Self-gravitating matter in 2D: 11 fermions (10 up, 1 down)

In the 2D continuum, with ħ = G = m = 1, 11 fermions (10 up, 1 down) have H = Σ pᵢ²/2 − Σ 1/rᵢⱼ, with 55 pairs. Bound the lowest energy E at zero total momentum.

Final and intermediate bounds are rounded outwards (lower ones down, upper ones up). Gaps come from the printed bounds.

1. Pairs. Since Σ pᵢ² = Σ (pᵢ − pⱼ)²/11, H is 2/11 of a sum over pairs of −∇² − 11/(2r), whose lowest even and odd levels are −121/4 and −121/36. Ignoring the Pauli principle, E ≥ −10·(121/4) = −302.5.
The swaps of internal states sum to at least the total content (column − row) of the Young diagram with rows 10, 1, which is 45 − 1 = 44. So on average at least 99/2 pairs are odd in space, and E ≥ −(2/11)((11/2)(121/4) + (99/2)(121/36)) = −60.5.

2. Each particle as a nucleus. Following Lévy-Leblond, H = Σᵢ Σⱼ (pⱼ²/20 − 1/(2rᵢⱼ)) over j ≠ i. For each i the other 10 are independent fermions with levels −5/(4n²), where n = 1/2, 3/2, 5/2, … has 1, 3, 5, … orbitals.
For ten choices of i they fill the shells as 2, 3, 5, and Σ 1/n² = 2/(1/4) + 3/(9/4) + 5/(25/4) = 152/15.
For one choice of i they fill the shells as 1, 3, 5, 1, and Σ 1/n² = 1/(1/4) + 3/(9/4) + 5/(25/4) + 1/(49/4) = 4568/735.
So E ≥ −(5/4)·(10·(152/15) + 4568/735) = −19762/147 ≥ −134.44.

3. A determinant. Fill the unit oscillator's orbitals, labelled by right and left circular quanta: (0,0) (1,0) (0,1) (2,0) (1,1) (0,2) (3,0) (2,1) (1,2) (0,3) for spin up; (0,0) for spin down. The pair distribution follows from the form factors ⟨a|e^(ik·r)|b⟩, quoted without e^(−x/2), where x = k²/2. Each mode contributes the Laguerre polynomial Lₙ(y) on the diagonal, and the squared modulus (m!/n!)y^(n−m)[Lₘ^(n−m)(y)]² between m < n quanta, with y = x/2.
The diagonal form factors sum to 11 − 10x + 5x²/2 − x³/6, whose square is 121 − 220x + 155x² − 161x³/3 + 115x⁴/12 − 5x⁵/6 + x⁶/36.
Exchange removes the sum of all squared moduli, 10 + 10x² − 5x³ + 25x⁴/12 − x⁵/3 + x⁶/36 (spin up) and 1 (spin down).
Halving the rest, Σ⟨e^(ik·rᵢⱼ)⟩ = (55 − 110x + 145x²/2 − 73x³/3 + 15x⁴/4 − x⁵/4)e^(−x). By Fourier transformation, xʲe^(−x) adds to ⟨rˢ⟩ the Gaussian's value times (−s/2)(1 − s/2)…(j − 1 − s/2).
In Σ⟨1/rᵢⱼ⟩ the powers of x count as 1, 1/2, 3/4, 15/8, … times √(π/2), which gives (55 − 55 + 435/8 − 365/8 + 1575/64 − 945/128)·√(π/2) ≥ 32.556.
No particle can lose a quantum, so the centre of mass is in its ground state, and the relative motion has the oscillator energy 20 + 10 = 30, half of it kinetic.
The best dilation gives E ≤ −32.556²/60 ≤ −17.66. Jensen's inequality with Σ⟨rᵢⱼ²⟩ = 330 would have given only −55³/(330·60) ≤ −8.40.

Result: −60.5 ≤ E ≤ −17.66. Relative to the trial state's total binding, 17.66, the gaps are 1613% (pairs), 243% (even and odd pairs) and 661% (Lévy-Leblond). As bosons in one Gaussian, the 11 would reach −(55·√(π/2))²/20 ≤ −237.58, so the Pauli principle costs at least 177.08.

Second case. With ħ = G = m = 1, 11 fermions (9 up, 2 down) have H = Σ pᵢ²/2 − Σ 1/rᵢⱼ, with 55 pairs.

1. Pairs. Since Σ pᵢ² = Σ (pᵢ − pⱼ)²/11, H is 2/11 of a sum over pairs of −∇² − 11/(2r), whose lowest even and odd levels are −121/4 and −121/36. Ignoring the Pauli principle, E ≥ −10·(121/4) = −302.5.
The swaps of internal states sum to at least the total content (column − row) of the Young diagram with rows 9, 2, which is 36 − 1 = 35. So on average at least 45 pairs are odd in space, and E ≥ −(2/11)(10·(121/4) + 45·(121/36)) = −82.5.

2. Each particle as a nucleus. Following Lévy-Leblond, H = Σᵢ Σⱼ (pⱼ²/20 − 1/(2rᵢⱼ)) over j ≠ i. For each i the other 10 are independent fermions with levels −5/(4n²), where n = 1/2, 3/2, 5/2, … has 1, 3, 5, … orbitals.
For nine choices of i they fill the shells as 2, 4, 4, and Σ 1/n² = 2/(1/4) + 4/(9/4) + 4/(25/4) = 2344/225.
For two choices of i they fill the shells as 2, 3, 5, and Σ 1/n² = 2/(1/4) + 3/(9/4) + 5/(25/4) = 152/15.
So E ≥ −(5/4)·(9·(2344/225) + 2·(152/15)) = −2138/15 ≥ −142.54.

3. A determinant. Fill the unit oscillator's orbitals, labelled by right and left circular quanta: (0,0) (1,0) (0,1) (2,0) (1,1) (0,2) (3,0) (2,1) (1,2) for spin up; (0,0) (1,0) for spin down.
The diagonal form factors sum to 11 − 9x + 17x²/8 − 7x³/48, whose square is 121 − 198x + 511x²/4 − 995x³/24 + 457x⁴/64 − 119x⁵/192 + 49x⁶/2304.
Exchange removes the sum of all squared moduli, 9 + 31x²/4 − 7x³/2 + 287x⁴/192 − 47x⁵/192 + 49x⁶/2304 (spin up) and 2 + x²/4 (spin down).
Halving the rest, Σ⟨e^(ik·rᵢⱼ)⟩ = (55 − 99x + 479x²/8 − 911x³/48 + 271x⁴/96 − 3x⁵/16)e^(−x).
In Σ⟨1/rᵢⱼ⟩ the powers of x count as 1, 1/2, 3/4, 15/8, … times √(π/2), which gives (55 − 99/2 + 1437/32 − 4555/128 + 9485/512 − 2835/512)·√(π/2) ≥ 34.852.
No particle can lose a quantum, so the centre of mass is in its ground state, and the relative motion has the oscillator energy 18 + 10 = 28, half of it kinetic.
The best dilation gives E ≤ −34.852²/56 ≤ −21.69. Jensen's inequality with Σ⟨rᵢⱼ²⟩ = 308 would have given only −55³/(308·56) ≤ −9.64.

Result: −82.5 ≤ E ≤ −21.69. Relative to the trial state's total binding, 21.69, the gaps are 1295% (pairs), 280% (even and odd pairs) and 557% (Lévy-Leblond). As bosons in one Gaussian, the 11 would reach −(55·√(π/2))²/20 ≤ −237.58, so the Pauli principle costs at least 155.08.